The head of the 2 ← 0 band of ³¹P⁷⁹Br

For the ³Σ⁻ state of ³¹P⁷⁹Br, with electron spin ignored, let ρ = r/(2.195 Å) > 0 be the scaled bond length and z = 1 − 1/ρ. At rotational quantum number J, in cm⁻¹,

H_J = 0.1573(−d²/dρ² + J(J + 1)/ρ²) + V, V = 290500z² − 367000z³ − 198000z⁴ − 899000z⁵ + 15000000z⁶.

The constant B = 0.1573 belongs to the reduced mass 22.244 u. V was fitted to CCSD(T)/def2-TZVPP energies from 1.98 to 2.52 Å (rms error 1 cm⁻¹ about its unrounded minimum) and made to keep a single well outside that range; the rounded numbers define H_J.

Its eigenvalues are E(v, J), v = 0, 1, …. The R branch has lines R(J) = E(2, J + 1) − E(0, J). Find a J at which they stop rising and turn back, and prove it. All claims are about this model, not about experiment.

Bounds, including derived ones, are rounded outwards (lower ones down, upper ones up). Widths come from the rounded bounds, not all of which are printed.

An uncertified grid solution has rotational constants B₀ = 0.156905 and B₂ = 0.155317. With m = J + 1 the lines are then near 845.03 + 0.312222m − 0.001588m², highest at J ≈ 97.3. The centrifugal term −4Dm³, with D = 0.1573²/290500 = 8.52×10⁻⁸, moves this to 94.4, and the grid's own lines peak at J = 94. A proof needs opposite signs for

R(94) − R(93) = E(2, 95) − E(2, 94) − E(0, 94) + E(0, 93),
R(95) − R(94) = E(2, 96) − E(2, 95) − E(0, 95) + E(0, 94).

Upper bounds alone decide neither. Sharp lower bounds up to v = 2 need a rough one on v = 3. Sturm's theorem gives V ≥ 225000z² on z < 1. This Kratzer potential has the exact levels 225000·(1 − g/n²), with g = 225000/0.1573 = 1430387.79 and n = v + ½ + √(g + (J + ½)²). Hence E(3, 93) ≥ 2666 (n = 1203.137464), E(3, 94) ≥ 2694.9 (n = 1203.215818), E(3, 95) ≥ 2724.2 (n = 1203.295001) and E(3, 96) ≥ 2753.8 (n = 1203.375012).

At J = 95, the 3 functions ρ^(1342.5 + k) exp(−1330ρ), k = 0, 1, 2, have Ritz values θ = 1637.248, 2054.281, 2468.050, rounded up. The residuals (H − θᵢ)φᵢ of the Ritz vectors have the Gram matrix

G ≈ [41.048, −7.5866, 6.0642; −7.5866, 169.24, −30.214; 6.0642, −30.214, 414.33].

The distances to 2724.2 are d = 1087.0, 669.92, 256.15. Lehmann's lower bounds are the eigenvalues of the matrix form of Temple's formula,

θᵢδᵢⱼ − Gᵢⱼ/√(dᵢdⱼ) ≈ [1637.210, 0.009, −0.011; 0.009, 2054.027, 0.073; −0.011, 0.073, 2466.432],

namely E(0, 95) ≥ 1637.210, E(1, 95) ≥ 2054.027 and E(2, 95) ≥ 2466.432.

The table's first two rows take their upper bounds from ρ^1342.5 to ρ^1344.5, times exp(−1330ρ), and each later row adds one power at either end. Widths of enclosures are relative to 2B = 0.3146, the spacing of lines near the band's origin. Bounds that are not printed are kept to 7 decimals. Lehmann's times leave out optimizing the Kratzer potential and the exponents.

lower bounds | width of E(0, 95) | width of E(2, 95) | R(94) − R(93) | R(95) − R(94) | time
Kratzer | 8100% | 36100% | [−140, 140] | [−140, 140] | 200 ms
Lehmann, 3 functions | 12% | 514% | [−1.7, 1.7] | [−1.7, 1.7] | 20 ms
Lehmann, 5 functions | 0.0070% | 509% | [−1.6, 1.7] | [−1.6, 1.6] | 20 ms
Lehmann, 7 functions | 0.00016% | 0.59% | [−0.0008, 0.0030] | [−0.0042, −0.0004] | 30 ms
Lehmann, 9 functions | 3.2×10⁻⁵% | 0.0096% | [0.001081, 0.001138] | [−0.002352, −0.002285] | 40 ms
Lehmann, 11 functions | 3.2×10⁻⁵% | 0.00035% | [0.0011102, 0.0011127] | [−0.0023180, −0.0023154] | 50 ms

Both signs are first decided with 9 functions. The last row gives

J | E(0, J) | E(2, J + 1) | R(J)
93 | [1578.4827525, 1578.4827526] | [2438.4983376, 2438.4983388] | [860.0155850, 860.0155863]
94 | [1607.6969367, 1607.6969368] | [2467.7136333, 2467.7136344] | [860.0166965, 860.0166977]
95 | [1637.2157558, 1637.2157559] | [2497.2301356, 2497.2301369] | [860.0143797, 860.0143811]

So the R branch of ³¹P⁷⁹Br turns back at J = 94, about 15.0 cm⁻¹ above the band's origin. The rigid estimate 97.3 is 3 lines too late, and the corrected one, 94.4, names the right line.

Gaps and ratios use the printed bounds unless stated. Intermediate decimals and uncertified values are each rounded from full precision, but the formula for the lines and both estimates of J use the printed constants.